Temple and Lehmann bounds for a harmonic trap with a soft Coulomb centre in the s wave

In the continuum in three dimensions, H = −½∇² + V(r) (ħ = 1, unit mass), with V(r) = r²/2 − 20/√(1 + r²). Bound the lowest level E with ℓ = 0, using N-term polynomials in r times r e^(−2r) or in r² times r e^(−1.75r²) as reduced radial functions. Errors are relative to the kinetic energy.

Bounds are rounded outwards (lower ones down, upper ones up), and Temple's parameter ρ is rounded down. Errors and the gap come from the printed numbers.

Temple's bound, E ≥ ⟨H⟩ − σ²/(ρ − ⟨H⟩) with σ² = ⟨H²⟩ − ⟨H⟩², follows from (H − E)(H − ρ) ≥ 0. It needs a ρ above ⟨H⟩ and no higher than the rest of this sector's spectrum. Interval arithmetic shows V ≥ −4.6 − 0.00271062/sinh²(0.74r) − 15.20983642 sech²(0.74r). That Pöschl–Teller potential, a constant plus ½[α²s(s − 1)/sinh²(αr) − α²b(b + 1) sech²(αr)] with α = 0.74, s = 0.99 and b = 6.97, adds ½[−α²(b − s − 2n)²] to that constant for n nodes. It therefore has its second level at −4.6 + ½[−(0.74·3.98)²] ≈ −8.937, so take ρ = −9. For reference, node counting gives −14.23659503 < E < −14.23659502, with a kinetic energy near 2.42. The tables give the N-term Ritz upper bound, that state's variance and Temple bound, and Lehmann's lower bound. Brackets give errors from the middle of the node count's interval.

For u = r e^(−2r), Hu/u = 2/r − 2 + 0.5r² − 20/√(1 + r²). ⟨1/r⟩ = 2, ⟨r²⟩ = 3/4 = 0.75 and ⟨1/√(1 + r²)⟩ ≈ 0.803993, so ⟨H⟩ ≈ −13.7049. The square is 4/r² − 8/r + 4 + 2r − 2r² + 0.25r⁴ − 80/(r√(1 + r²)) + 80/√(1 + r²) − 20r²/√(1 + r²) + 400/(1 + r²), so ⟨H²⟩ ≈ 32.000 − 16.000 + 4.000 + 1.500 − 1.500 + 0.352 − 141.472 + 64.319 − 9.751 + 266.335 ≈ 199.78 and σ² ≈ 11.96. Temple subtracts 11.96/4.705 ≈ 2.542.
With u normalized and ru added, the matrices of 1, H and H² are S ≈ [[1, 0.75], [0.75, 0.75]], H ≈ [[−13.7049, −9.89373], [−9.89373, −8.54787]] and G ≈ [[199.783, 131.125], [131.125, 107.55]]. From the unrounded entries, Ritz's equation is λ² + 21.2582λ + 102.727 ≈ 0. Lehmann's bound, the best Temple bound in the span, is the root below ρ of det(G − ρH − λ(H − ρS)), here λ² − 11.8644λ − 399.924 ≈ 0.
N | Ritz | its σ² | its Temple bound | Lehmann
1 | −13.70 (22%) | 11.96 | −16.25 (83%) | −16.25 (83%)
2 | −13.83 (17%) | 19.0 | −17.77 (146%) | −14.93 (29%)
3 | −14.019 (9.0%) | 6.06 | −15.23 (41%) | −14.316 (3.3%)
4 | −14.192 (1.8%) | 0.722 | −14.332 (3.9%) | −14.272 (1.5%)
6 | −14.2267 (0.41%) | 1.42 | −14.50 (11%) | −14.255 (0.76%)
8 | −14.2344 (0.091%) | 0.131 | −14.260 (0.97%) | −14.2409 (0.18%)
At N = 8 (2.4 s), the Ritz state's innermost 1% of probability carries 58% of σ², and its outermost 1% carries 24%.

For u = r e^(−1.75r²), Hu/u = 5.25 − 5.625r² − 20/√(1 + r²). ⟨r²⟩ = 3/7 ≈ 0.42857143 and ⟨1/√(1 + r²)⟩ ≈ 0.85243505, so ⟨H⟩ ≈ −14.209415. The square is 27.5625 − 59.0625r² + 31.640625r⁴ − 210/√(1 + r²) + 225r²/√(1 + r²) + 400/(1 + r²), so ⟨H²⟩ ≈ 27.5625 − 25.3125 + 9.6859 − 179.0114 + 75.3512 + 293.8500 ≈ 202.1257 and σ² ≈ 0.2182. Temple subtracts 0.2182/5.209 ≈ 0.04189.
Adding r²u gives S ≈ [[1, 0.428571], [0.428571, 0.306122]], H ≈ [[−14.2094, −6.16982], [−6.16982, −3.69372]] and G ≈ [[202.126, 88.5855], [88.5855, 47.5101]]. From the unrounded entries, Ritz's equation is λ² + 22.50018λ + 117.7545 ≈ 0. Lehmann's is λ² + 19.38968λ + 73.24965 ≈ 0.
N | Ritz | its σ² | its Temple bound | Lehmann
1 | −14.2094 (1.1%) | 0.218 | −14.252 (0.64%) | −14.252 (0.64%)
2 | −14.218 (0.77%) | 0.204 | −14.258 (0.88%) | −14.249 (0.51%)
3 | −14.23629 (0.013%) | 0.00526 | −14.23730 (0.029%) | −14.23723 (0.026%)
4 | −14.23633 (0.011%) | 0.00553 | −14.23739 (0.033%) | −14.23714 (0.023%)
6 | −14.2365885 (0.00027%) | 0.000208 | −14.236629 (0.0014%) | −14.236624 (0.0012%)
8 | −14.23659477 (0.000011%) | 0.0000116 | −14.2365970 (0.000082%) | −14.2365968 (0.000073%)
At N = 8 (2.1 s), the Ritz state's innermost 1% of probability carries 8% of σ², and its outermost 1% carries 32%. The node count's ρ = −8.83 would take Lehmann's bound to −14.2365967 (0.000069%).

With ρ = −9, the tables give at best −14.2365968 ≤ E ≤ −14.23659477, a gap of 0.000084%.